Delsarte–Yudin bounds for 37 particles on the sphere S² with the Hertzian repulsion max(0, 1 − r/0.8)^(5/2)

N = 37 classical particles lie on the unit sphere in ℝ³, and r is the chord between two. The energy E sums max(0, 1 − r/0.8)^(5/2) over all 666 pairs, and E₀ is its minimum. Particles may coincide.

Bounds are rounded outwards (lower ones down, upper ones up). Gaps and the slack on the trial come from the printed bounds.

Write max(0, 1 − r/0.8)^(5/2) as f(t), with t = x·y = 1 − r²/2. The zonal polynomials of S² are P₁ = t, P₂ = (3t² − 1)/2, P₃ = (5t³ − 3t)/2, P₄ = (35t⁴ − 30t² + 3)/8, P₅ = (63t⁵ − 70t³ + 15t)/8, … By the addition theorem, each structure factor S_k = 1 + (2/37) Σ_pairs P_k(t) is a sum of squares. For h = Σ c_k P_k,
E = 684.5 c₀ − 18.5 h(1) + Σ_pairs (f − h) + 18.5 Σ_(k≥1) c_k S_k,
so E₀ ≥ 684.5 c₀ − 18.5 h(1) if h ≤ f and c₁, c₂, … ≥ 0. Numerically f = 0.0203 + 0.0577 P₁ + 0.0860 P₂ + 0.102 P₃ + 0.105 P₄ + 0.0963 P₅ + 0.0811 P₆ + 0.0633 P₇ + 0.0470 P₈ + … No coefficient with 1 ≤ k ≤ 20 is below −10⁻⁵.

Linear programs find h, and interval arithmetic proves h ≤ f. The dual optimum (uncertified) gives a particle w partners at each contact point t, and its first negative S_k shows the least degree worth trying next. Up to degree 4 nothing beats h = 0 noticeably.
degree | t (w) with w ≥ 0.01 | f(t) | lower bound | next S_k ≤ −0.002 (k ≤ 30) | seconds
5 | −0.783 (9.9), −0.038 (15.8), 0.715 (10.3) | 0, 0, 0.001 | 0.13 | S₆ = −9.2 | 0.05
7 | −0.869 (6.1), −0.377 (11.4), 0.27 (11.6), 0.786 (6.9) | 0, 0, 0, 0.014 | 1.807 | S₈ = −6.2 | 0.1
9 | −0.919 (3.8), −0.596 (7.8), −0.112 (9.7), 0.402 (8.9), 0.808 (5.8) | 0, 0, 0, 0, 0.024 | 2.564 | S₁₀ = −0.82 | 0.09
12 | −1 (0.51), −0.882 (4), −0.564 (7.6), −0.094 (9.4), 0.407 (8.7), 0.808 (5.8) | 0, 0, 0, 0, 0, 0.024 | 2.581 | S₁₃ = −5.3 | 0.07
30 | −0.934 (3), …, −0.044 (4), 0.334 (5.3), 0.484 (4), 0.811 (5.6) | 0, …, 0, 0, 0, 0.026 | 2.6473 | – | 0.1

The best of 300 descents has, numerically, the point group D5h, 5 kinds of site (10 + 10 + 10 + 5 + 2) and the Delaunay coordinations 5 (×12), 6 (×25), with t from −1 to 0.842. Its S_k start 0, 0.0028, 0, 0.0013, 0.0057, 0.0022, 0.012, 0.00011. Its verified energy gives 2.6473 ≤ E₀ ≤ 2.7234. Relative to the upper bound, the gap is 95% at degree 5, 34% at 7, 5.9% at 9, 5.2% at 12 and 2.8% at 30.

A short certificate is exactly
h = 0.015063 + 0.04318 P₁ + 0.06397 P₂ + 0.0742 P₃ + 0.07253 P₄ + 0.06146 P₅ + 0.0446 P₆ + 0.02724 P₇ + 0.01276 P₈ + 0.00393 P₉,
with h ≤ f proved on 33 subintervals. It has h(1) = 0.418933 against f(1) = 1, so E₀ ≥ 2.560. Its slack on the trial is 0.163. From unrounded values, the S_k supply 12.2% of that, including S₅ (4.0%) and S₇ (3.6%). The table shares out the rest, assigning the trial's pairs to the nearest local minimum of f − h.
t | P₁, P₂, P₃, P₄, P₅, P₆, P₇, P₈, P₉ | f | h | pairs | share of slack
−0.919 | −0.919, 0.767, −0.562, 0.329, −0.094, −0.116, 0.278, −0.377, 0.408 | 0 | −0.000001 | 76 | 7.2%
−0.596 | −0.596, 0.033, 0.365, −0.405, 0.143, 0.182, −0.323, 0.202, 0.059 | 0 | −0.000006 | 135 | 6.8%
−0.112 | −0.112, −0.481, 0.164, 0.329, −0.198, −0.233, 0.218, 0.158, −0.227 | 0 | −0.000008 | 170 | 10.0%
0.402 | 0.402, −0.258, −0.441, −0.117, 0.268, 0.295, −0.01, −0.265, −0.193 | 0 | −0.000002 | 180 | 46.1%
0.808 | 0.808, 0.479, 0.107, −0.208, −0.389, −0.402, −0.27, −0.057, 0.152 | 0.024121 | 0.024112 | 105 | 17.7%

The same h gives E₀ ≥ 0.0075315N² − 0.2094665N for every N.
N | lower | upper
35 | 1.894 | 2.079
36 | 2.220 | 2.396
37 | 2.560 | 2.7234
38 | 2.915 | 3.100
39 | 3.286 | 3.482